Bounds from concavity in the spinless model with two repulsions on the orthogonal-dimer chain at n = 1/2

Spinless fermions move on an infinite one-dimensional lattice with sites A, B, C and D in each cell. Each cell's bonds, with the far end's cell offset in brackets, are of four types:
  α (sides): A–B, A–C, B–D, C–D, with t = 1, V = 6
  β (dimers): B–C, with t = 1.5, V = 6
  γ (dimers): D–A(1), with t = 1.5, V = 6
  δ (farther pairs): A–D, with t = 0, V = 3
Coordination numbers are 4 for A and D, and 3 for B and C.

  H = Σ_bonds [−t T_ij + V q_i q_j],

with T_ij = c†_i c_j + h.c. and q_i = n_i − ½. There are n = 1/2 fermions per site, or 2 per cell, and e is the ground-state energy per site. Let x = 1.5 be the hopping on the β and γ bonds. What do energy bounds at other values of x prove about w = ⟨∂H/∂x⟩ per site, in any ground state at x = 1.5?

Bounds on e and w are rounded outwards (lower ones down, upper ones up), and a tiny safety margin can shift even round values. Gaps come from the printed numbers.

Here w = −0.25⟨T_ij on β bonds⟩ − 0.25⟨T_ij on γ bonds⟩, averaged over equivalent terms. The ground state at x = 1.5 is a trial state at any other x, so e(x) ≤ e(1.5) + (x − 1.5)w. A lower bound at a larger x therefore limits w from below, and one at a smaller x from above.

Lower bounds come from Anderson's argument. In a symmetry-averaged state equivalent terms have equal means, so one cell of H − μ Σ q_i has the same mean as any cluster operator h with the same total coefficient for each type of term. That mean is at least the lowest level of h over all particle numbers. The equivalent sites are A ~ D and B ~ C. The coefficients are optimized on the sites D0 A1 B1 C1 D1 A2, and then on A0 B0 C0 D0 A1 B1 C1 D1 A2 B2 C2 D2 A3, in 2 s a point. Sites are named by position, so B1 is site B of cell 1. Upper bounds are from matrix-product states of bond dimension up to 56. The gap between the two is given relative to the energy that the upper bound gains over uncorrelated sites, filled at random. These have energy 0.

At x = 1.5, with sites numbered from 1 as listed, the coefficients on six sites, at μ = 1.007, round to
  h = −4(T_23 + T_24 + T_35 + T_45)/4 − 1.5 T_34 − 1.5(T_12 + T_56)/2 + 24(q_2 q_3 + q_2 q_4 + q_3 q_5 + q_4 q_5)/4 + 6 q_3 q_4 + 6(q_1 q_2 + q_5 q_6)/2 + 3 q_2 q_5 − 0.595(q_1 + q_6)/2 − 1.419(q_2 + q_5)/2 − 2.014(q_3 + q_4)/2.
With 0, 1, 2, … fermions the lowest levels are about 11.76, −1.05, −6.35, −6.817, −6.817, −1.90, 7.74. The proved minimum gives e ≥ −6.8169/4 ≥ −1.7043.

At x = 3, the coefficients on six sites, at μ = 3, round to
  h = −4(T_23 + T_24 + T_35 + T_45)/4 − 3 T_34 − 3(T_12 + T_56)/2 + 24(q_2 q_3 + q_2 q_4 + q_3 q_5 + q_4 q_5)/4 + 6 q_3 q_4 + 6(q_1 q_2 + q_5 q_6)/2 + 3 q_2 q_5 − 2.74(q_1 + q_6)/2 − 3.26(q_2 + q_5)/2 − 6(q_3 + q_4)/2.
The levels are about 15.75, −0.05, −6.08, −9.390, −9.388, −5.25, 3.75. The proved minimum gives e ≥ −9.3897/4 ≥ −2.3475.

The table's other lower bounds, including all those on 13 sites, come from separate certificates that are not shown. Unless stated otherwise, what follows uses the better lower bound in each row.
x | lower bound, 6 sites | lower bound, 13 sites | upper bound | gap
0 | −1.5626 | −1.5169 | – | –
0.375 | −1.5677 | −1.5216 | – | –
0.75 | −1.5826 | −1.5351 | −1.5328 | 0.15%
1.125 | −1.6073 | −1.5624 | – | –
1.5 | −1.7043 | −1.6291 | −1.6186 | 0.65%
2.25 | −2.0073 | −1.9630 | – | –
3 | −2.3475 | −2.3199 | −2.3194 | 0.022%
4.5 | −3.0646 | −3.0504 | – | –
6 | −3.7987 | −3.7896 | – | –

The chords from x = 1.5 are:
  to 0: w ≤ (−1.6186 + 1.5169)/1.5 ≤ −0.067
  to 0.375: w ≤ (−1.6186 + 1.5216)/1.125 ≤ −0.086
  to 0.75: w ≤ (−1.6186 + 1.5351)/0.75 ≤ −0.111
  to 1.125: w ≤ (−1.6186 + 1.5624)/0.375 ≤ −0.149
  to 2.25: w ≥ (−1.9630 + 1.6186)/0.75 ≥ −0.460
  to 3: w ≥ (−2.3199 + 1.6186)/1.5 ≥ −0.468
  to 4.5: w ≥ (−3.0504 + 1.6186)/3 ≥ −0.478
  to 6: w ≥ (−3.7896 + 1.6186)/4.5 ≥ −0.483
So −0.460 ≤ w ≤ −0.149, from x = 2.25 and 1.125. The trial state has −0.437 (uncertified). With six sites the range is −0.482 to −0.048.

At x = 0.75 the best chords go to 1.125 and 0.375: w ≥ (−1.5624 + 1.5328)/0.375 ≥ −0.079 and w ≤ (−1.5328 + 1.5216)/0.375 ≤ −0.029, against −0.043 in the trial state.
At x = 3 the best chords go to 4.5 and 2.25: w ≥ (−3.0504 + 2.3194)/1.5 ≥ −0.488 and w ≤ (−2.3194 + 1.9630)/0.75 ≤ −0.475, against −0.482 in the trial state.
Thus w falls by at least 0.396 from x = 0.75 to 3. Concavity also fills in the table: e(1.875) is at least the average of −1.6291 and −1.9630, so at least −1.7961, and at most −1.6186 + 0.375 × (−0.149) ≤ −1.6744.